The best shape of cluster for the t–J–V model on the triangular lattice at n = 3/4

Spin-½ electrons move on an infinite two-dimensional lattice, and the operators c are projected so that no site is doubly occupied. The bond vectors, in the lattice basis, are (1,0), (0,1), (1,1). Each site has six bonds.

  H = Σ_bonds [−t T_ij + V n_i n_j + J(S_i·S_j − (1/4) n_i n_j)],

with T_ij = Σ_σ (c†_iσ c_jσ + h.c.), n_i = n_i↑ + n_i↓ and S_i the spin at i. Here t = 1, V = 0.5 and J = 0.2. There are n = 3/4 electrons per site, and e is the ground-state energy per site.

Which of these clusters of six sites gives the highest lower bound on e? Sites are named by position, so 10 is the site at (1,0).
  (a) 01 02 10 11 13 22
  (b) 00 01 11 20 21 32
  (c) 02 10 11 12 22 33
  (d) 00 01 02 10 11 20
  (e) 00 01 02 10 11 22
  (f) 01 10 11 12 13 22
  (g) 00 01 02 10 11 12
  (h) 00 01 10 11 12 21
  (i) 00 01 02 11 12 22

Bounds are rounded outwards (lower ones down, upper ones up). Gaps come from the printed numbers.

Averaging a ground state over the lattice's symmetries keeps its energy and gives equivalent terms equal means. So if a cluster operator h has the same total coefficient, for each type of term, as one cell of H − μ Σ n_i, then e − 0.75μ = ⟨h⟩, which is at least the lowest level λ of h over all sectors of particle number and Sᶻ. Each bound has its own best μ, and a cluster's means refer to a mixture of the lowest states of h with the right density. A cell has three bonds, so with the sites numbered as listed, equal weights are:
cluster | bonds | shape | weight of a bond | of a site
(a) | 12 14 25 34 46 | tree | 3/5 | 1/6
(b) | 12 13 23 35 45 56 | triangle, three dangling sites | 1/2 | 1/6
(c) | 14 23 34 35 45 56 | triangle, three dangling sites | 1/2 | 1/6
(d) | 12 14 15 23 25 45 46 | two triangles, two dangling sites | 3/7 | 1/6
(e) | 12 14 15 23 25 45 56 | two triangles, two dangling sites | 3/7 | 1/6
(f) | 13 14 23 34 36 45 46 | two triangles, two dangling sites | 3/7 | 1/6
(g) | 12 14 15 23 25 26 36 45 56 | four triangles | 1/3 | 1/6
(h) | 12 13 14 24 25 34 36 45 46 | four triangles | 1/3 | 1/6
(i) | 12 14 23 24 25 35 45 46 56 | four triangles | 1/3 | 1/6

Upper bounds come from trial states. Uncorrelated sites, filled at random, have energy 243/320. A Fermi sea with one fixed spin direction on each site in a quadrupled cell (a net spin of 0.12 per site, densities that differ by up to 0.36 on equivalent sites) gives e ≤ 0.1952. Separate strips holding 5/6 of the bonds, in matrix-product states of bond dimension 120, give e ≤ −0.0749. A gap is the distance from a lower bound to −0.0749, relative to the energy 243/320 + 0.0749 ≈ 0.8343 gained over the uncorrelated sites.

Each bound is at its best μ. N lists the particle numbers in one optimal mixture, with uncertified probabilities.
cluster | equal weights | optimized weights | gap | N | seconds
(a) | −1.0574 | −0.7908 | 86% | 4 (0.50), 5 (0.50) | 0.3
(b) | −1.0173 | −0.7334 | 79% | 4 (0.50), 5 (0.50) | 0.2
(c) | −0.9835 | −0.7008 | 75% | 4 (0.50), 5 (0.50) | 0.1
(d) | −0.8885 | −0.5885 | 62% | 4 (0.50), 5 (0.50) | 0.1
(e) | −0.9041 | −0.5773 | 60% | 4 (0.50), 5 (0.50) | 0.5
(f) | −0.9146 | −0.5686 | 59% | 4 (0.50), 5 (0.50) | 0.2
(g) | −0.6568 | −0.5201 | 53% | 4 (0.50), 5 (0.50) | 0.2
(h) | −0.6578 | −0.4849 | 49% | 4 (0.50), 5 (0.50) | 0.3
(i) | −0.6407 | −0.4907 | 50% | 4 (0.50), 5 (0.50) | 0.1

Cluster (h) is best after optimization, while with equal weights (i) is best. Here a cluster with more bonds always gives the better optimized bound. Reweighting helps (f) most, by 0.3460.

The weights of (a), at μ = 6.13, round to
  h = −0.74 T_12 − 1.01 T_14 − 0.32 T_25 − 0.93(T_34 + T_46)/2 + 0.02 S_1·S_2 + 0.27 S_1·S_4 + 0.31(S_3·S_4 + S_4·S_6)/2 + 0.16 n_1 n_4 − 0.01 n_2 n_5 + 1.2(n_3 n_4 + n_4 n_6)/2 − 1.28 n_1 − 0.71 n_2 − 1.46(n_3 + n_6)/2 − 2.48 n_4 − 0.2 n_5.
With 0, 1, 2, … electrons the lowest levels are about 0.00, −3.24, −4.71, −5.18, −5.387, −5.390, −5.04. The proved minimum gives e ≥ −5.3898 + 6.13 × 0.75 = −0.7923. A separate certificate, not shown, has less rounded coefficients, and its own minimum over all particle numbers gives −0.7908.

The weights of (i), at μ = 5.13, round to
  h = −1.48(T_12 + T_14 + T_23 + T_35 + T_46 + T_56)/6 − 1.52(T_24 + T_25 + T_45)/3 + 0.68(S_1·S_2 + S_1·S_4 + S_2·S_3 + S_3·S_5 + S_4·S_6 + S_5·S_6)/6 − 0.08(S_2·S_4 + S_2·S_5 + S_4·S_5)/3 + 0.96(n_1 n_2 + n_1 n_4 + n_2 n_3 + n_3 n_5 + n_4 n_6 + n_5 n_6)/6 + 0.39(n_2 n_4 + n_2 n_5 + n_4 n_5)/3 − 1.22(n_1 + n_3 + n_6)/3 − 3.91(n_2 + n_4 + n_5)/3.
The levels are about 0.00, −2.44, −3.81, −4.13, −4.338, −4.338, −4.11. The proved minimum gives e ≥ −4.3382 + 5.13 × 0.75 = −0.4907.

For (h), at μ = 5.18, h is the sum over rows of the coefficient times the average of the operators.
operators | equal share | mean at equal shares (uncertified) | optimized coefficient, rounded
T_ij, total −3:
  T_12, T_13 | 2/9 | 0.37 | −0.57
  T_14 | 1/9 | 0.50 | −0.52
  T_24, T_34 | 2/9 | 0.48 | −0.78
  T_25, T_36 | 2/9 | 0.26 | −0.35
  T_45, T_46 | 2/9 | 0.39 | −0.78
S_i·S_j, total 0.6:
  S_1·S_2, S_1·S_3 | 2/9 | −0.17 | 0.03
  S_1·S_4 | 1/9 | −0.12 | 0.14
  S_2·S_4, S_3·S_4 | 2/9 | −0.09 | 0.09
  S_2·S_5, S_3·S_6 | 2/9 | −0.40 | −0.07
  S_4·S_5, S_4·S_6 | 2/9 | −0.04 | 0.41
n_i n_j, total 1.35:
  n_1 n_2, n_1 n_3 | 2/9 | 0.51 | 0.17
  n_1 n_4 | 1/9 | 0.30 | 0.14
  n_2 n_4, n_3 n_4 | 2/9 | 0.32 | 0.37
  n_2 n_5, n_3 n_6 | 2/9 | 0.67 | 0.24
  n_4 n_5, n_4 n_6 | 2/9 | 0.39 | 0.43
n_i, total −5.18:
  n_1 | 1/6 | 0.71 | −0.77
  n_2, n_3 | 1/3 | 0.77 | −1.56
  n_4 | 1/6 | 0.49 | −1.86
  n_5, n_6 | 1/3 | 0.88 | −0.99
The levels are about 0.00, −2.49, −3.69, −4.17, −4.369, −4.371, −4.08. The proved minimum gives e ≥ −4.3713 + 5.18 × 0.75 = −0.4863. A separate certificate with less rounded coefficients gives −0.4849. Equal weights let ⟨n_5⟩ exceed ⟨n_4⟩ by 0.39, and the optimum brings both to about 0.75.

The gap 0.4100 of (h) splits among the terms of H by the difference of their uncertified means:
term | coefficient per site | mean in the bound | in the best trial state | part of the gap
T_ij | −3 | 0.370 | 0.250 | 0.360
S_i·S_j | 0.6 | −0.139 | −0.094 | 0.027
n_i n_j | 1.35 | 0.524 | 0.541 | 0.023

Two shapes can share H, each adding its own λ. Pairing (h) with (a), (b), (c), (d), (e), (f), (g) or (i) gains nothing at this precision.

Result: −0.4849 ≤ e ≤ −0.0749, a gap of 49%. The lower bound comes from the separate certificate for cluster (h). The best mean-field energy found, 0.1952, is too high by 0.2701 to 0.6801.

With J and V tripled, the optimized bounds become (a) 0.3352, (b) 0.4096, (c) 0.4631, (d) 0.5874, (e) 0.6197, (f) 0.6270, (g) 0.6911, (h) 0.7531 and (i) 0.7411, so the lead is unchanged.